Heisenberg chain of four spins with a staggered mode

With Pauli matrices X, Y, Z, and no cut-off on the quanta, whose energy is the unit,
H = h + a†a + gV(a + a†), g = 0.3,
h = 0.25(Z₁ + Z₂ + Z₃ + Z₄) + 0.25(X₁X₂ + Y₁Y₂ + Z₁Z₂ + X₂X₃ + Y₂Y₃ + Z₂Z₃ + X₃X₄ + Y₃Y₄ + Z₃Z₄),
V = Z₁ − Z₂ + Z₃ − Z₄.
Enclose the lowest energy E.

Bounds are rounded outwards (lower ones down, upper ones up). Gaps come from the printed numbers.

h has the lowest level −1.616. With |A|² = A†A, dropping |a + gV|² leaves h − 0.09V² ≥ −2.686, where
V² = 4 − 2(Z₁Z₂ − Z₁Z₃ + Z₁Z₄ + Z₂Z₃ − Z₂Z₄ + Z₃Z₄).
The bound ignores the commutators
C = [h, V] = i(X₁Y₂ − Y₁X₂ − X₂Y₃ + Y₂X₃ + X₃Y₄ − Y₃X₄),
D = [V, C] = −4(X₁X₂ + Y₁Y₂ + X₂X₃ + Y₂Y₃ + X₃X₄ + Y₃Y₄),
C†C = 6 − 2(Z₁Z₂ − X₁X₃ − Y₁Y₃ + Z₂Z₃ − X₂X₄ − Y₂Y₄ + Z₃Z₄) + 2(X₁Y₂X₃Y₄ − X₁Y₂Y₃X₄ − Y₁X₂X₃Y₄ + Y₁X₂Y₃X₄).

Eigenstates have ⟨[H, Va]⟩ = ⟨(C − V)a − gV²⟩ = 0. Adding cg times this and its adjoint turns the square into |a + g(1 − c)V − gcC|², and leaves h − g²[(1 + c²)V² − c(1 − c)D + c²C†C]. Its lowest level, a lower bound on E for any c, is at least −2.600 at c = 0.1, −2.582 at 0.15, −2.579 at 0.2, −2.591 at 0.25 and −2.618 at 0.3 (near the best of eleven values tried, 10 ms in all). For c = 0.2 the operator is
h − 0.0936V² + 0.0144D − 0.0036C†C = −0.396 + 0.25(Z₁ + Z₂ + Z₃ + Z₄) + 0.1924(X₁X₂ + Y₁Y₂ + X₂X₃ + Y₂Y₃ + X₃X₄ + Y₃Y₄) + 0.4444(Z₁Z₂ + Z₂Z₃ + Z₃Z₄) − 0.0072(X₁X₃ + Y₁Y₃ + X₂X₄ + Y₂Y₄) − 0.1872(Z₁Z₃ − Z₁Z₄ + Z₂Z₄) − 0.0072(X₁Y₂X₃Y₄ − X₁Y₂Y₃X₄ − Y₁X₂X₃Y₄ + Y₁X₂Y₃X₄).

The adiabatic bound works with the coordinate q = (a + a†)/2 instead. The zero-point energy of an oscillator of frequency κ gives a†a ≥ (1 − κ²)q² − (1 − κ)/2, and what is left can be minimized at each q. The lowest level of h + 0.6qV is concave in q, so it lies above its chords, and its slope is at most 2.4 in size. At q = 0, ±0.2, …, ±1.4 it is at least −1.617, −1.781, −2.12, −2.518, −2.943, −3.384, −3.835, −4.292. With κ = 0.2 the worst piece is −1.129 − 2.255q + 0.96q² − 0.4, at q ≈ 1.174, so E ≥ −2.854. A finer and wider grid gives −2.853 at κ = 0.2, and a coherent state at q = 1.15 gives E ≤ −2.398.

Ritz gives −2.057 with 1 quantum, −2.270 with 2, −2.425 with 4 and −2.449400 with 8. From below, E ≥ x if every 16×16 pivot Fₙ = h + n − x − (n + 1)g²VFₙ₊₁⁻¹V is positive, where a completed square shows Fₙ ≥ n/2 for large n. With that and Ritz at 20 quanta, E is in [−2.4494596, −2.4494595] (60 ms). Relative to the shift from h's level (≈ 0.833) the gaps are 28% (square), 16% (commutator) and 48% (adiabatic).

uncertified means | h | V² | D | C†C
lowest level at c = 0 | −1.48 | 13.36 | 13.25 | 6.62
at c = 0.2 | −1.41 | 14.09 | 11.58 | 5.90
Ritz state, with ⟨a†a⟩ ≈ 1.1 | −1.20 | 14.48 | 8.17 | 11.39

As g varies, with the lower bounds on the left:
g | square | commutator (c) | adiabatic (κ) | E | coherent state
0.075 | −1.673 | −1.662 (0.25) | −1.694 (0.85) | [−1.649, −1.648] | −1.616
0.15 | −1.853 | −1.812 (0.2) | −1.914 (0.55) | [−1.760, −1.759] | −1.624
0.225 | −2.181 | −2.101 (0.2) | −2.289 (0.3) | [−1.997, −1.996] | −1.877
0.3 | −2.686 | −2.579 (0.2) | −2.853 (0.2) | [−2.450, −2.449] | −2.398
0.45 | −4.293 | −4.188 (0.1) | −4.577 (0.1) | [−4.103, −4.102] | −4.093
0.6 | −6.701 | −6.631 (0.05) | −7.061 (0.05) | [−6.574, −6.573] | −6.571